Cluster expansion of a lattice gas on the cation lattice of the Th₃P₄ structure type: how to share the energy among clusters

The infinite cation lattice of the Th₃P₄ structure type has sites (1,0,−2), (−2,1,0), (2,3,0), (0,−2,1), (3,0,2), (0,2,3), repeated with periods (4,4,4), (4,−4,4) and (−4,4,4), with metric R² = x² + y² + z². Each site has an occupation n = 0 or 1, and H = Σ V nᵢnⱼ + Σ W nᵢnⱼnₖ − Σ μ nᵢ, counting each pair once, with couplings labelled by symmetry class. W₁ acts on every image of the equilateral triangle (1,0,−2), (−2,1,0), (0,−2,1) (4/3 per site). W₂ acts on every image of the triangle (1,0,−2), (−2,1,0), (2,3,0) (4 per site).

class | R² | example | pairs per site
1 | 14 | (−2,1,0) to (0,−2,1) | 4

Bound the ground-state energy per site, E₀, for (V₁, W₁, W₂, μ) = (4, −2, 1, 20), (5, −1, 2, 45) and (6, −1, 2, 23).

With spatial averages θ = ⟨n⟩, P = ⟨nᵢnⱼ⟩ and T = ⟨nᵢnⱼnₖ⟩, the energy per site is E = 4V₁P₁ + (4/3)W₁T₁ + 4W₂T₂ − μθ. If a cluster's energy ε averages to E over its symmetry images, then E₀ ≥ min ε. Equal shares divide each coefficient by the number of such terms in the cluster. Optimized shares, from a linear program, move weight between terms that are congruent under the lattice's symmetries. Consistent marginals also allow differences of congruent products that are not in H, which average to zero too. Every bound is checked exactly on all states. The clusters need not be nested, and a site's letter also stands for its value.

sites | cluster | terms in θ, P₁, T₁, T₂ | states up to symmetry
6 | a (1,0,−2), b (−2,1,0), c (2,3,0), d (0,−2,1), e (3,0,2), f (0,2,3) | 6, 9, 2, 3 | 24
8 | a (2,−3,−4), b (1,0,−2), c (4,−2,−1), d (−2,1,0), e (6,1,0), f (0,−2,1), g (3,0,2), k (2,−3,4) | 8, 12, 4, 4 | 70
9 | a (1,0,−2), b (−1,4,−2), c (4,−2,−1), d (−2,1,0), e (2,3,0), f (0,−2,1), g (3,0,2), k (0,2,3), l (−2,−1,4) | 9, 15, 2, 12 | 176
11 | a (4,2,−3), b (1,0,−2), c (−1,4,−2), d (4,−2,−1), e (−2,1,0), f (6,1,0), g (2,3,0), k (0,−2,1), l (3,0,2), m (5,4,2), o (0,2,3) | 11, 20, 4, 14 | 1056

The 6-site cluster can be checked by hand. The table below lists its states up to symmetry, with their sums of the terms in θ, P₁, T₁, T₂, and their energies.
For (4, −2, 1, 20), equal shares for (θ, P₁, T₁, T₂) are (−10/3, 16/9, −4/3, 4/3), which gives ε₁ ≥ −74/9. Adding (2/9)(ce + cf + ef) − (4/9)(ac + bf + de) + (2/9)(ab + ad + bd), which averages to 0, gives ε₁′ ≥ −8.
For (5, −1, 2, 45), equal shares are (−15/2, 20/9, −2/3, 8/3), which gives ε₂ ≥ −70/3.
For (6, −1, 2, 23), equal shares are (−23/6, 8/3, −2/3, 8/3), which gives ε₃ ≥ −53/6. Adding (7/6)(ce + cf + ef) − (7/3)(ac + bf + de) + (7/6)(ab + ad + bd), which averages to 0, gives ε₃′ ≥ −23/3.

abcdef | sums of its terms | 9ε₁ | 3ε₁′ | 18ε₂ | 6ε₃ | 6ε₃′
000000 | 0, 0, 0, 0 | 0 | 0 | 0 | 0 | 0
000001 | 1, 0, 0, 0 | −30 | −10 | −135 | −23 | −23
000011 | 2, 1, 0, 0 | −44 | −14 | −230 | −30 | −23
000100 | 1, 0, 0, 0 | −30 | −10 | −135 | −23 | −23
000101 | 2, 0, 0, 0 | −60 | −20 | −270 | −46 | −46
000110 | 2, 1, 0, 0 | −44 | −16 | −230 | −30 | −44
000111 | 3, 2, 0, 0 | −58 | −20 | −325 | −37 | −44
001011 | 3, 3, 1, 0 | −54 | −16 | −297 | −25 | −4
001100 | 2, 0, 0, 0 | −60 | −20 | −270 | −46 | −46
001101 | 3, 1, 0, 0 | −74 | −24 | −365 | −53 | −46
001110 | 3, 2, 0, 0 | −58 | −20 | −325 | −37 | −44
001111 | 4, 4, 1, 0 | −68 | −22 | −392 | −32 | −25
010100 | 2, 1, 0, 0 | −44 | −14 | −230 | −30 | −23
010101 | 3, 2, 0, 1 | −46 | −16 | −277 | −21 | −28
010110 | 3, 2, 0, 0 | −58 | −20 | −325 | −37 | −44
010111 | 4, 4, 0, 1 | −44 | −16 | −332 | −12 | −26
011100 | 3, 1, 0, 0 | −74 | −24 | −365 | −53 | −46
011101 | 4, 3, 0, 1 | −60 | −20 | −372 | −28 | −28
011110 | 4, 3, 0, 0 | −72 | −24 | −420 | −44 | −44
011111 | 5, 6, 1, 1 | −54 | −18 | −399 | −7 | −7
110100 | 3, 3, 1, 0 | −54 | −16 | −297 | −25 | −4
110101 | 4, 4, 1, 1 | −56 | −18 | −344 | −16 | −9
110111 | 5, 6, 1, 2 | −42 | −14 | −351 | 9 | 9
111111 | 6, 9, 2, 3 | −24 | −8 | −330 | 46 | 46

For (4, −2, 1, 20), take vacancies only at (4,2,−3), (1,0,−2), (4,−2,−1), (2,−5,0), (−2,1,0), (0,6,1), (5,4,2), (0,2,3), (2,−3,4), (6,−1,4), (1,0,6), with periods (8,8,0), (8,0,8), (0,8,8) (24-site cell, space group I-4). Its moments (θ, P₁, T₁, T₂) are (13/24, 5/24, 0, 1/24), so E₀ ≤ −22/3. The table gives a lowest state of each cluster under equal shares, and its lower bounds. Gaps, in brackets, are relative to the ordering energy (a uniformly random configuration’s energy minus this one’s), −35/6 + 22/3 = 3/2. Consistent marginals gain nothing over optimized shares on these clusters.

sites | lowest state | equal | optimized
6 | 001101 | −74/9 (59%) | −8 (44%)
8 | 10011001 | −10 (178%) | −22/3
9 | 001110101 | −404/45 (110%) | −22/3
11 | 10110001011 | −120/11 (238%) | −22/3

So E₀ = −22/3. On 6 sites equal shares pick 001101, which, averaged over the cluster's symmetries, gives ⟨ac⟩ = 0 but ⟨ce⟩ = 1/3, although these are congruent.

For (5, −1, 2, 45), take vacancies only at (6,−1,−4), (−4,2,−3), (1,0,−2), (−5,0,2), (5,4,2), (0,2,3), (2,−3,4), (6,−1,4), (−2,1,8), (3,0,10), with periods (8,8,0), (8,−8,0), (4,4,12) (36-site cell, space group Pc). Its moments are (13/18, 4/9, 1/6, 1/4), so E₀ ≤ −131/6. Gaps, in brackets, are relative to the ordering energy, −50/3 + 131/6 = 31/6. An entry “same” repeats the bound to its left.

sites | lowest state | equal | optimized | marginals
6 | 011110 | −70/3 (29%) | same | same
8 | 10111101 | −325/12 (102%) | −265/12 (4.8%) | same
9 | 011011011 | −24 (42%) | −265/12 (4.8%) | −397/18 (4.3%)
11 | 10111001111 | −1970/77 (73%) | −265/12 (4.8%) | −397/18 (4.3%)

So −397/18 ≤ E₀ ≤ −131/6. On 8 sites equal shares pick 10111101, which gives ⟨bc⟩ = 0 but ⟨ab⟩ = 1/2. On 9 sites optimized shares still allow 011111101 (3/4) and 100111110 (1/4), which give ⟨aek⟩ = 1/2 but ⟨ace⟩ = 1/4.

For (6, −1, 2, 23), take particles only where z ≡ 1 mod 2 (6-site cell, space group I-42d). Its moments are (1/3, 0, 0, 0), so E₀ ≤ −23/3. Gaps, in brackets, are relative to the ordering energy, −14/3 + 23/3 = 3. Consistent marginals gain nothing over optimized shares on these clusters.

sites | lowest state | equal | optimized
6 | 001101 | −53/6 (39%) | −23/3
8 | 10011001 | −23/2 (128%) | −23/3
9 | 001110001 | −92/9 (85%) | −23/3
11 | 10110001011 | −138/11 (163%) | −23/3

So E₀ = −23/3.

The linear programs for the two largest clusters took 0.09 s on 9 sites and 0.6 s on 11 sites.